Li₃H⁸⁺ as an even chain: a lower bound from the local energy of a Jastrow function, built term by term from a shortlist

Two electrons move around these fixed nuclei, with positions (x, y, z) in bohr:
  1: charge 1 at (0, 0, −2.77)
  2: charge 3 at (0, 0, −1.37)
  3: charge 3 at (0, 0, 0.03)
  4: charge 3 at (0, 0, 1.43)
E is the ground-state energy. In atomic units, without the constant repulsion between the nuclei, H = −∇²/2 + V, where ∇ acts on the coordinates of both electrons, u is the distance between them, and V is 1/u plus the sum over electrons and nuclei of −(charge)/(distance). Write Δ for ∇².
A variational calculation with many Gaussians gives −17.312, a little above E (computed). The task is to prove a lower bound without a basis set.

Terms that are alike share a coefficient, and are written as sums:
  Σ is over all the nuclei
  Σ_A is over nucleus 1
  Σ_B is over nucleus 2
  Σ_C is over nucleus 3
  Σ_D is over nucleus 4
  Σ_K is over the pair (1, 2), 1.4 apart
  Σ_L is over the pair (2, 3), 1.4 apart
  Σ_M is over the pair (3, 4), 1.4 apart
Inside a sum, a is an electron's distance from the first nucleus and b from the second. So |∇a| = 1 and Δa = 2/a, and c = ∇a·∇b is the cosine of the angle between the directions to the two nuclei. Also r² = x² + y² + z². A term for one electron stands for its sum over both.
Terms for both electrons depend on u and, inside a sum, on the electrons' distances a₁ and a₂ from the nucleus, on Hylleraas's coordinates s = a₁ + a₂ and t = a₁ − a₂, and on the scalar product h of their positions measured from it. In those terms p = a₁a₂, and c is instead h/p, the cosine of the angle between the electrons. Then
  |∇s|² = 2, |∇t|² = 2, |∇u|² = 2, |∇h|² = (s² + t²)/2, ∇s·∇t = 0, ∇s·∇u = s(1 − c)/u, ∇s·∇h = sc, ∇t·∇u = t(1 + c)/u, ∇t·∇h = −tc, ∇u·∇h = −u, Δs = 2s/p, Δt = −2t/p, Δu = 4/u, Δh = 0.

The local energy of φ = exp(−S) is
  W = Hφ/φ = V + ΔS/2 − |∇S|²/2.
For any state ψ, integration by parts gives ⟨ψ|H − W|ψ⟩ = ∫|∇ψ − ψ∇φ/φ|²/2 ≥ 0, so E ≥ inf W (Barta's inequality). Here S must be finite inside the region. It may have cusps, but no kink across a surface, which would add a delta function to W. W is concave in the coefficients of S, so optimizing them is a convex problem with one constraint for each configuration, and only a few constraints are active. Adding a multiple of f to S changes W at the rate Δf/2 − ∇S·∇f. It can raise the best bound by at most its coefficient times the sum of these rates, weighted by the active constraints' Lagrange multipliers. Limits are for ε → 0⁺. Where W diverges, the constraint is that its leading coefficient is not negative, and the rates are those of that coefficient. The rates use the printed coefficients. Multipliers and optimized values are only computed. The multipliers add up to 1, apart from those where W diverges, and negligible ones are left out. “Proved” means that W ≥ the bound was verified for all configurations by interval arithmetic on boxes, with 1/r as a coordinate far away, and with each pole bounded through its coefficient. In six dimensions that is costly, so only the last S is proved. To keep it affordable, the optimization holds the coefficient of each pole at a nucleus above 0.036, and that of 1/u above 0.15. The proved bound is rounded down, and the gaps and the final percentage come from the printed energies.

Start with S = α Σ_A(a) + β Σ_B(a) + γ Σ_C(a) + δ Σ_D(a), a product of orbitals on all the nuclei. W's poles at the nuclei must not be negative, so α ≥ 1, β ≥ 3, γ ≥ 3 and δ ≥ 3. But far away all the ∇a are parallel, so |∇S|² tends to at least 200, and the best bound is only −100. S needs each cusp only near its own nucleus.

The first new term comes from a scan of logarithms and reciprocals of sums over the nuclei, with constants sized from the charges and the variational calculation. Every candidate in turn is added, with all the coefficients roughly optimized, and one is picked by how much of the gap to the computed E it closes, with a penalty for its length. The other candidates shown are sampled afterwards, favouring those that gain, but leaving out any that beat it or nearly tie.

Round 1. About 220 candidates are tried for a term ηf, including these:
  f = 1/Σ(1/(2 + a)), for which, with m for the sum, ∇m = Σ((−1/(2 + a)²)∇a), Δm = Σ(2/(2 + a)³ − 2/(a(2 + a)²)) and Δf = 2|∇m|²/m³ − Δm/m².
  f = ln(Σ_A(exp(−4a)) + 1.5 Σ_B(exp(−4a)) + Σ_C(exp(−4a)) + Σ_D(exp(−4a))).
  f = ln(Σ(exp(−6a))), for which, with m for the sum, ∇m = Σ((−6 exp(−6a))∇a), Δm = Σ((36 − 12/a) exp(−6a)) and Δf = Δm/m − |∇m|²/m².
  f = ln(Σ(exp(−2.5a))), for which, with m for the sum, ∇m = Σ((−2.5 exp(−2.5a))∇a), Δm = Σ((6.25 − 5/a) exp(−2.5a)) and Δf = Δm/m − |∇m|²/m².
With all the coefficients optimized again:
  f | best η | bound
  1/Σ(1/(2 + a)) | 26 | −20.2
  ln(Σ_A(exp(−4a)) + 1.5 Σ_B(exp(−4a)) + Σ_C(exp(−4a)) + Σ_D(exp(−4a))) | −0.67 | −20.7
  ln(Σ(exp(−6a))) | −0.42 | −24.4
  ln(Σ(exp(−2.5a))) | −1.2 | −18.4
Keep ln(Σ(exp(−2.5a))), so that S = α Σ_A(a) + β Σ_B(a) + γ Σ_C(a) + δ Σ_D(a) + η ln(Σ(exp(−2.5a))).
Refined further, the optimum has η ≈ −1.24, δ ≈ 0.196, γ ≈ 0.122, β ≈ 0.122 and α ≈ 0.0953, and before rounding gives inf W ≈ −18.43 (computed), which leaves a gap of 1.1 to the computed E.
At the optimum, the active constraints are:
  (1) electron 1 at (0.47, 0, 0.38), 0.59 from nucleus 3; electron 2 at (−0.45, 0, −0.44), 0.65 from nucleus 3; u ≈ 1.2: multiplier 0.91
  (2) electron 1 at (0, 0, −1.53), 0.16 from nucleus 2; electron 2 at (0.2, 0, 0.39), 0.41 from nucleus 3; u ≈ 1.9: multiplier 0.09
  (3) electron 1 at (ε, 0, 0.03), on nucleus 3; electron 2 at (0.04, 0, 2.31), 0.88 from nucleus 4; u ≈ 2.3: εW → γ − 2.36η − 3 (to three digits), multiplier 1.6
  (4) electron 1 at (ε, 0, −1.37), on nucleus 2; electron 2 at (0.14, 0, 0.18), 0.21 from nucleus 3; u ≈ 1.6: εW → β − 2.36η − 3 (to three digits), multiplier 0.089

Later terms often gain nothing until others are there, so a larger search, which is not shown, first makes a shortlist. From about 260 simple terms, sized in the same way, it adds many to S, picking each to reduce the mean square of W's shortfall below a goal near the computed E. It then drops the least useful of them until eight are left, and repeats the adding and dropping twice more.
The later rounds go back to the S of round 1, and only decide in what order to add these terms, and when to stop. Each optimizes roughly with every unused one, then fully with the three that look best, and keeps the best of those. Their pairs are tried too, and the best pair is kept instead if it does clearly better and none of the three gains much alone. Only then are the pairs shown, without near-ties. A few other terms are drawn at random for comparison. They are never kept, and are left out if they nearly tie with the best of the three, or beat it.

Round 2. The shortlist has eight candidates for a term ζf, and these look best:
  f = ln(Σ_A(exp(−3a)) + Σ_B(exp(−3a)) + Σ_C(exp(−3a)) + 2 Σ_D(exp(−3a))).
  f = ln(1 + u), Δf = 4/(u(1 + u)) − 2/(1 + u)².
  f = ln(0.03 Σ_A(exp(−2.5a)) + Σ_B(exp(−2.5a)) + Σ_C(exp(−2.5a)) + Σ_D(exp(−2.5a))).
Others, for comparison:
  f = Σ_D(ln(0.1 + a)), Δf = Σ_D(2/(a(0.1 + a)) − 1/(0.1 + a)²).
  f = 1/Σ(1/(0.2 + a)), for which, with m for the sum, ∇m = Σ((−1/(0.2 + a)²)∇a), Δm = Σ(2/(0.2 + a)³ − 2/(a(0.2 + a)²)) and Δf = 2|∇m|²/m³ − Δm/m².
  f = ln(Σ(1/(1 + a)²)), for which, with m for the sum, ∇m = Σ((−2/(1 + a)³)∇a), Δm = Σ(6/(1 + a)⁴ − 4/(a(1 + a)³)) and Δf = Δm/m − |∇m|²/m².
  f = Σ_A(√(0.05 + a²)), Δf = Σ_A(3/√(0.05 + a²) − a²/((0.05 + a²)√(0.05 + a²))).
The rates are left out, because not all their weighted sums are reliable.
With all the coefficients optimized again:
  f | best ζ | bound
  ln(Σ_A(exp(−3a)) + Σ_B(exp(−3a)) + Σ_C(exp(−3a)) + 2 Σ_D(exp(−3a))) | 0.43 | −18.27
  ln(1 + u) | −0.20 | −18.16
  ln(0.03 Σ_A(exp(−2.5a)) + Σ_B(exp(−2.5a)) + Σ_C(exp(−2.5a)) + Σ_D(exp(−2.5a))) | −1.2 | −18.36
  Σ_D(ln(0.1 + a)) | no gain (meaning under about 1% of what is left to gain)
  1/Σ(1/(0.2 + a)) | 0.38 | −18.29
  ln(Σ(1/(1 + a)²)) | −0.20 | −18.30
  Σ_A(√(0.05 + a²)) | −8.8 | −18.41
Keep ln(1 + u), so that S = α Σ_A(a) + β Σ_B(a) + γ Σ_C(a) + δ Σ_D(a) + η ln(Σ(exp(−2.5a))) + ζ ln(1 + u).
Refined further, the optimum has ζ ≈ −0.201, η ≈ −1.23, δ ≈ 0.277, γ ≈ 0.136, β ≈ 0.136 and α ≈ 0.155, and before rounding gives inf W ≈ −18.16 (computed), which leaves a gap of 0.85.
At the optimum, the active constraints are:
  (1) electron 1 at (0.51, 0, 0.41), 0.64 from nucleus 3; electron 2 at (0.45, 0, −0.76), 0.76 from nucleus 2; u ≈ 1.2: multiplier 0.72
  (2) electron 1 at (0.04, 0, −1.53), 0.16 from nucleus 2; electron 2 at (0.5, 0, 0.25), 0.55 from nucleus 3; u ≈ 1.8: multiplier 0.12
  (3) electron 1 at (0.05, 0, −1.54), 0.18 from nucleus 2; electron 2 at (0.22, 0, −0.21), 0.33 from nucleus 3; u ≈ 1.3: multiplier 0.11
  (4) electron 1 at (−0.54, 0.01, −0.47), 0.74 from nucleus 3; electron 2 at (0.67, 0, 0.36), 0.75 from nucleus 3; u ≈ 1.5: multiplier 0.05
  (5) electron 1 at (ε, 0, 0.03), on nucleus 3; electron 2 at (0.04, 0, 2.31), 0.88 from nucleus 4; u ≈ 2.3: εW → γ − 2.36η − 3 (to three digits), multiplier 1.1
  (6) electron 1 at (ε, 0, −1.37), on nucleus 2; electron 2 at (1.05, 0, 0.17), 1.1 from nucleus 3; u ≈ 1.9: εW → β − 2.36η − 3 (to three digits), multiplier 0.11

Round 3. The shortlist has seven candidates for a term κf, and those that look best include these:
  f = ln(0.03 Σ_A(exp(−2.5a)) + Σ_B(exp(−2.5a)) + Σ_C(exp(−2.5a)) + Σ_D(exp(−2.5a))).
  f = Σ(t²/(0.5 + u)), Δf = Σ(4/(0.5 + u) − 4t²/(p(0.5 + u)) − 4t²(2 + c)/(u(0.5 + u)²) + 4t²/(0.5 + u)³).
Others, for comparison:
  f = ln(1.5 Σ_A(exp(−4a)) + Σ_B(exp(−4a)) + Σ_C(exp(−4a)) + Σ_D(exp(−4a))).
  f = Σ_A(t²u/(2 + s)²), Δf = Σ_A(4t²(2 + c)/(u(2 + s)²) + 4u/(2 + s)² − 4t²u/(p(2 + s)²) + 4st²(c − 1)/(u(2 + s)³) − 4st²u/(p(2 + s)³) + 12t²u/(2 + s)⁴).
One more from the shortlist is left out, because its weighted sum of rates is unreliable.
With all the coefficients optimized again:
  f | rates at (1), (2), (3), (4), (5), (6) | weighted sum | best κ | bound
  ln(0.03 Σ_A(exp(−2.5a)) + Σ_B(exp(−2.5a)) + Σ_C(exp(−2.5a)) + Σ_D(exp(−2.5a))) | 4.7, −4.2, −6.4, 6.4, −2.4, −2.4 | −0.41 | −1.1 | −18.04
  Σ(t²/(0.5 + u)) | −1.6, −10, −6.2, 2.1, −1.6, −1.6 | −4.9 | −0.021 | −18.13
  ln(1.5 Σ_A(exp(−4a)) + Σ_B(exp(−4a)) + Σ_C(exp(−4a)) + Σ_D(exp(−4a))) | 9.82, −6.79, −10.6, 11.8, −3.97, −3.96 | 0.88 | 0.029 | −18.14
  Σ_A(t²u/(2 + s)²) | 0.136, −0.875, −0.0321, −0.0218, 0, 0 | −0.012 | no gain
Keep ln(0.03 Σ_A(exp(−2.5a)) + Σ_B(exp(−2.5a)) + Σ_C(exp(−2.5a)) + Σ_D(exp(−2.5a))), so that S = α Σ_A(a) + β Σ_B(a) + γ Σ_C(a) + δ Σ_D(a) + η ln(Σ(exp(−2.5a))) + ζ ln(1 + u) + κ ln(0.03 Σ_A(exp(−2.5a)) + Σ_B(exp(−2.5a)) + Σ_C(exp(−2.5a)) + Σ_D(exp(−2.5a))).
Refined further, the optimum has κ ≈ −1.14, ζ ≈ −0.24, η ≈ −0.058, δ ≈ 0.248, γ ≈ 0.216, β ≈ 0.142 and α ≈ 0.125, and before rounding gives inf W ≈ −18.04 (computed), which leaves a gap of 0.73.
At the optimum, the active constraints are:
  (1) electron 1 at (0.47, 0, 0.48), 0.65 from nucleus 3; electron 2 at (0.41, 0, −0.6), 0.75 from nucleus 3; u ≈ 1.1: multiplier 0.77
  (2) electron 1 at (0.18, 0, −0.25), 0.33 from nucleus 3; electron 2 at (0.21, 0, −1.74), 0.43 from nucleus 2; u ≈ 1.5: multiplier 0.14
  (3) electron 1 at (0, 0, 0.28), 0.25 from nucleus 3; electron 2 at (0, 0, 1.86), 0.43 from nucleus 4; u ≈ 1.6: multiplier 0.09
  (4) electron 1 at (ε, 0, 0.03), on nucleus 3; electron 2 at (0.04, 0, 2.31), 0.88 from nucleus 4; u ≈ 2.3: εW → γ − 2.36η − 2.36κ − 3 (to three digits), multiplier 1
  (5) electron 1 at (ε, 0, −1.37), on nucleus 2; electron 2 at (1.05, 0, 0.17), 1.1 from nucleus 3; u ≈ 1.9: εW → β − 2.36η − 2.42κ − 3 (to three digits), multiplier 0.43

Round 4. The shortlist has six candidates for a term νf, and these look best:
  f = Σ(t²/(0.5 + u)).
  f = Σ_L(b/(1 + a)), Δf = Σ_L(2/(b(1 + a)) − 2b/(a(1 + a)²) − 2c/(1 + a)² + 2b/(1 + a)³).
  f = ln(Σ_A(exp(−3a)) + Σ_B(exp(−3a)) + Σ_C(exp(−3a)) + 2 Σ_D(exp(−3a))).
Another, for comparison:
  f = Σ_A(ln(2 + s + u)), Δf = Σ_A(4/(u(2 + s + u)) + 2s/(p(2 + s + u)) − 4/(2 + s + u)² − 2s(1 − c)/(u(2 + s + u)²)).
With all the coefficients optimized again:
  f | rates at (1), (2), (3), (4), (5) | weighted sum | best ν | bound
  Σ(t²/(0.5 + u)) | −4.1, −4.1, −5.9, −1.6, −1.6 | −6.6 | −0.013 | −18.00
  Σ_L(b/(1 + a)) | −0.15, −0.63, −0.0083, 0.42, −1.4 | −0.39 | −0.042 | −18.03
  ln(Σ_A(exp(−3a)) + Σ_B(exp(−3a)) + Σ_C(exp(−3a)) + 2 Σ_D(exp(−3a))) | 5.7, 2.9, 1.4, −2.9, −2.9 | 0.77 | 0.34 | −17.91
  Σ_A(ln(2 + s + u)) | −0.023, 0.88, −0.50, 0, 0 | 0.060 | 0.71 | −18.02
Keep ln(Σ_A(exp(−3a)) + Σ_B(exp(−3a)) + Σ_C(exp(−3a)) + 2 Σ_D(exp(−3a))), so that S = α Σ_A(a) + β Σ_B(a) + γ Σ_C(a) + δ Σ_D(a) + η ln(Σ(exp(−2.5a))) + ζ ln(1 + u) + κ ln(0.03 Σ_A(exp(−2.5a)) + Σ_B(exp(−2.5a)) + Σ_C(exp(−2.5a)) + Σ_D(exp(−2.5a))) + ν ln(Σ_A(exp(−3a)) + Σ_B(exp(−3a)) + Σ_C(exp(−3a)) + 2 Σ_D(exp(−3a))).
Refined further, the optimum has ν ≈ 0.337, κ ≈ −1.17, ζ ≈ −0.204, η ≈ −0.447, δ ≈ 0.173, γ ≈ 0.198, β ≈ 0.136 and α ≈ 0.0842, and before rounding gives inf W ≈ −17.91 (computed), which leaves a gap of 0.60.
At the optimum, the active constraints with the largest multipliers, apart from those where W diverges, are:
  (1) electron 1 at (0.45, 0, −0.37), 0.60 from nucleus 3; electron 2 at (−0.42, 0.01, 0.62), 0.72 from nucleus 3; u ≈ 1.3: multiplier 0.442
  (2) electron 1 at (0.25, 0, −0.07), 0.27 from nucleus 3; electron 2 at (0.64, 0, −1.11), 0.69 from nucleus 2; u ≈ 1.1: multiplier 0.23
  (3) electron 1 at (0.15, 0, 0.13), 0.18 from nucleus 3; electron 2 at (0.74, 0, 0.74), 1.0 from nuclei 3 and 4; u ≈ 0.85: multiplier 0.19
  (4) electron 1 at (0.07, 0, −1.57), 0.21 from nucleus 2; electron 2 at (0.19, 0, −0.17), 0.28 from nucleus 3; u ≈ 1.4: multiplier 0.09

Round 5. The shortlist has five candidates for a term τf, and these look best:
  f = Σ(t²/(0.5 + u)).
  f = Σ_L(b/(1 + a)).
  f = ln(Σ_A(exp(−3a)) + Σ_B(exp(−3a)) + Σ_C(exp(−3a)) + 0.1 Σ_D(exp(−3a))).
Others, for comparison:
  f = ln(Σ_A(exp(−3a)) + 30 Σ_B(exp(−3a)) + Σ_C(exp(−3a)) + Σ_D(exp(−3a))).
  f = Σ_K(ab/(a + b)), Δf = Σ_K(2a/(b(a + b)) + 2b/(a(a + b)) + 2c/(a + b) − 2a(2 + c)/(a + b)² − 2b(2 + c)/(a + b)² + 4ab(1 + c)/(a + b)³).
With all the coefficients optimized again:
  f | best τ | bound
  Σ(t²/(0.5 + u)) | no gain
  Σ_L(b/(1 + a)) | no gain
  ln(Σ_A(exp(−3a)) + Σ_B(exp(−3a)) + Σ_C(exp(−3a)) + 0.1 Σ_D(exp(−3a))) | −0.13 | −17.88
  ln(Σ_A(exp(−3a)) + 30 Σ_B(exp(−3a)) + Σ_C(exp(−3a)) + Σ_D(exp(−3a))) | no gain
  Σ_K(ab/(a + b)) | no gain
Keep ln(Σ_A(exp(−3a)) + Σ_B(exp(−3a)) + Σ_C(exp(−3a)) + 0.1 Σ_D(exp(−3a))), so that S = α Σ_A(a) + β Σ_B(a) + γ Σ_C(a) + δ Σ_D(a) + η ln(Σ(exp(−2.5a))) + ζ ln(1 + u) + κ ln(0.03 Σ_A(exp(−2.5a)) + Σ_B(exp(−2.5a)) + Σ_C(exp(−2.5a)) + Σ_D(exp(−2.5a))) + ν ln(Σ_A(exp(−3a)) + Σ_B(exp(−3a)) + Σ_C(exp(−3a)) + 2 Σ_D(exp(−3a))) + τ ln(Σ_A(exp(−3a)) + Σ_B(exp(−3a)) + Σ_C(exp(−3a)) + 0.1 Σ_D(exp(−3a))).
Refined further, the optimum has τ ≈ −0.13, ν ≈ 0.384, κ ≈ −1.17, ζ ≈ −0.204, η ≈ −0.34, δ ≈ 0.192, γ ≈ 0.185, β ≈ 0.13 and α ≈ 0.0951, and before rounding gives inf W ≈ −17.88 (computed), which leaves a gap of 0.57.
At the optimum, the active constraints with the largest multipliers, apart from those where W diverges, are:
  (1) electron 1 at (0.38, 0.01, −0.42), 0.59 from nucleus 3; electron 2 at (−0.5, 0, 0.64), 0.79 from nucleus 3; u ≈ 1.4: multiplier 0.354
  (2) electron 1 at (0.22, 0, −0.12), 0.27 from nucleus 3; electron 2 at (0.62, 0, −1.06), 0.69 from nucleus 2; u ≈ 1.0: multiplier 0.3
  (3) electron 1 at (0.31, 0, −0.47), 0.59 from nucleus 3; electron 2 at (0.45, 0, 0.68), 0.79 from nucleus 3; u ≈ 1.2: multiplier 0.14
  (4) electron 1 at (0, 0, 0.23), 0.20 from nucleus 3; electron 2 at (0, 0, 1.68), 0.25 from nucleus 4; u ≈ 1.5: multiplier 0.14

Round 6. The shortlist has four candidates for a term ξf, and these look best:
  f = Σ(t²/(0.5 + u)).
  f = Σ_M(ab/(1 + a + b)), Δf = Σ_M(2a/(b(1 + a + b)) + 2b/(a(1 + a + b)) + 2c/(1 + a + b) − 2a(2 + c)/(1 + a + b)² − 2b(2 + c)/(1 + a + b)² + 4ab(1 + c)/(1 + a + b)³).
  f = Σ_L(b/(1 + a)).
Others, for comparison:
  f = Σ_M(a/(0.1 + b)), Δf = Σ_M(2/(a(0.1 + b)) − 2a/(b(0.1 + b)²) − 2c/(0.1 + b)² + 2a/(0.1 + b)³).
  f = Σ_M(1/(a² + b²)), Δf = Σ_M(−12/(a² + b²)² + 8a²/(a² + b²)³ + 8b²/(a² + b²)³ + 16abc/(a² + b²)³).
  f = Σ(t²/(0.5 + s + u)²), Δf = Σ(4/(0.5 + s + u)² − 4t²/(p(0.5 + s + u)²) − 8t²(2 + c)/(u(0.5 + s + u)³) − 4st²/(p(0.5 + s + u)³) + 12st²(1 − c)/(u(0.5 + s + u)⁴) + 24t²/(0.5 + s + u)⁴).
  f = Σ(u³/(1 + s)³), Δf = Σ(24u/(1 + s)³ − 18su(1 − c)/(1 + s)⁴ − 6su³/(p(1 + s)⁴) + 24u³/(1 + s)⁵).
With all the coefficients optimized again:
  f | best ξ | bound
  Σ(t²/(0.5 + u)) | no gain
  Σ_M(ab/(1 + a + b)) | 0.28 | −17.86
  Σ_L(b/(1 + a)) | no gain
  Σ_M(a/(0.1 + b)) | no gain
  Σ_M(1/(a² + b²)) | no gain
  Σ(t²/(0.5 + s + u)²) | no gain
  Σ(u³/(1 + s)³) | no gain
Some pairs, as ξf + θg:
  f | g | best ξ, θ | bound
  Σ(t²/(0.5 + u)) | Σ_L(b/(1 + a)) | −0.0074, 0.0095 | −17.88
  Σ_M(ab/(1 + a + b)) | Σ_L(b/(1 + a)) | 0.30, −0.018 | −17.86
  Σ_M(ab/(1 + a + b)) | Σ(t²/(0.5 + u)) | 0.20, −0.014 | −17.84
Keep Σ_M(ab/(1 + a + b)) and Σ(t²/(0.5 + u)), so that S = α Σ_A(a) + β Σ_B(a) + γ Σ_C(a) + δ Σ_D(a) + η ln(Σ(exp(−2.5a))) + ζ ln(1 + u) + κ ln(0.03 Σ_A(exp(−2.5a)) + Σ_B(exp(−2.5a)) + Σ_C(exp(−2.5a)) + Σ_D(exp(−2.5a))) + ν ln(Σ_A(exp(−3a)) + Σ_B(exp(−3a)) + Σ_C(exp(−3a)) + 2 Σ_D(exp(−3a))) + τ ln(Σ_A(exp(−3a)) + Σ_B(exp(−3a)) + Σ_C(exp(−3a)) + 0.1 Σ_D(exp(−3a))) + ξ Σ_M(ab/(1 + a + b)) + θ Σ(t²/(0.5 + u)).
Refined further, the optimum has θ ≈ −0.0129, ξ ≈ 0.203, τ ≈ −0.202, ν ≈ 0.358, κ ≈ −1.17, ζ ≈ −0.19, η ≈ −0.214, δ ≈ 0.187, γ ≈ 0.099, β ≈ 0.164 and α ≈ 0.0828, and before rounding gives inf W ≈ −17.84 (computed), which leaves a gap of 0.53.
At the optimum, the active constraints with the largest multipliers, apart from those where W diverges, are:
  (1) electron 1 at (0.49, 0, −0.45), 0.69 from nucleus 3; electron 2 at (−0.48, 0, 0.62), 0.76 from nucleus 3; u ≈ 1.4: multiplier 0.462
  (2) electron 1 at (0.25, 0, −0.09), 0.28 from nucleus 3; electron 2 at (0.62, 0, −1.02), 0.71 from nucleus 2; u ≈ 1.0: multiplier 0.27
  (3) electron 1 at (0.07, 0, 0.21), 0.19 from nucleus 3; electron 2 at (0.42, 0, 1.25), 0.46 from nucleus 4; u ≈ 1.1: multiplier 0.11
  (4) electron 1 at (0.12, 0, −1.63), 0.29 from nucleus 2; electron 2 at (0.24, 0, −0.19), 0.33 from nucleus 3; u ≈ 1.4: multiplier 0.1

Round 7. The shortlist has two candidates for a term ωf:
  f = Σ(t²/(1 + s + u)), Δf = Σ(4/(1 + s + u) − 4t²/(p(1 + s + u)) − 4t²(2 + c)/(u(1 + s + u)²) − 2st²/(p(1 + s + u)²) + 4st²(1 − c)/(u(1 + s + u)³) + 8t²/(1 + s + u)³).
  f = Σ_L(b/(1 + a)).
Others, for comparison:
  f = Σ_B(u²/(1 + s)³), Δf = Σ_B(12/(1 + s)³ − 12s(1 − c)/(1 + s)⁴ − 6su²/(p(1 + s)⁴) + 24u²/(1 + s)⁵).
  f = Σ(t⁴/(2 + s)⁴), Δf = Σ(24t²/(2 + s)⁴ − 8t⁴/(p(2 + s)⁴) − 8st⁴/(p(2 + s)⁵) + 40t⁴/(2 + s)⁶).
With all the coefficients optimized again:
  f | best ω | bound
  Σ(t²/(1 + s + u)) | 0.067 | −17.81
  Σ_L(b/(1 + a)) | −0.069 | −17.82
  Σ_B(u²/(1 + s)³) | no gain
  Σ(t⁴/(2 + s)⁴) | no gain
One pair, as ωf + σg:
  f | g | best ω, σ | bound
  Σ(t²/(1 + s + u)) | Σ_L(b/(1 + a)) | 0.11, −0.15 | −17.77
Keep Σ(t²/(1 + s + u)) and Σ_L(b/(1 + a)), so that S = α Σ_A(a) + β Σ_B(a) + γ Σ_C(a) + δ Σ_D(a) + η ln(Σ(exp(−2.5a))) + ζ ln(1 + u) + κ ln(0.03 Σ_A(exp(−2.5a)) + Σ_B(exp(−2.5a)) + Σ_C(exp(−2.5a)) + Σ_D(exp(−2.5a))) + ν ln(Σ_A(exp(−3a)) + Σ_B(exp(−3a)) + Σ_C(exp(−3a)) + 2 Σ_D(exp(−3a))) + τ ln(Σ_A(exp(−3a)) + Σ_B(exp(−3a)) + Σ_C(exp(−3a)) + 0.1 Σ_D(exp(−3a))) + ξ Σ_M(ab/(1 + a + b)) + θ Σ(t²/(0.5 + u)) + ω Σ(t²/(1 + s + u)) + σ Σ_L(b/(1 + a)).
Refined further, the optimum has σ ≈ −0.146, ω ≈ 0.111, θ ≈ −0.0531, ξ ≈ 0.415, τ ≈ −0.2, ν ≈ 0.34, κ ≈ −1.13, ζ ≈ −0.207, η ≈ −0.193, δ ≈ 0.172, γ ≈ 0.162, β ≈ 0.087 and α ≈ 0.134, and before rounding gives inf W ≈ −17.77 (computed), which leaves a gap of 0.46.

With the coefficients rounded one at a time, optimizing the rest again, and with room left for the interval arithmetic,
  S = 0.146 Σ_A(a) + 0.08 Σ_B(a) + 0.156 Σ_C(a) + 0.18 Σ_D(a) − 0.293 ln(Σ(exp(−2.5a))) − 0.2 ln(1 + u) − 1.1 ln(0.03 Σ_A(exp(−2.5a)) + Σ_B(exp(−2.5a)) + Σ_C(exp(−2.5a)) + Σ_D(exp(−2.5a))) + 0.4 ln(Σ_A(exp(−3a)) + Σ_B(exp(−3a)) + Σ_C(exp(−3a)) + 2 Σ_D(exp(−3a))) − 0.2 ln(Σ_A(exp(−3a)) + Σ_B(exp(−3a)) + Σ_C(exp(−3a)) + 0.1 Σ_D(exp(−3a))) + 0.42 Σ_M(ab/(1 + a + b)) − 0.05 Σ(t²/(0.5 + u)) + 0.1 Σ(t²/(1 + s + u)) − 0.15 Σ_L(b/(1 + a))
is proved to give E ≥ −17.93. Less room was tried first, but a trial run of the proof failed or looked too costly. Without the electrons' repulsion the energy would be −18.560 (computed), so the bound recovers about 50% of what the repulsion adds.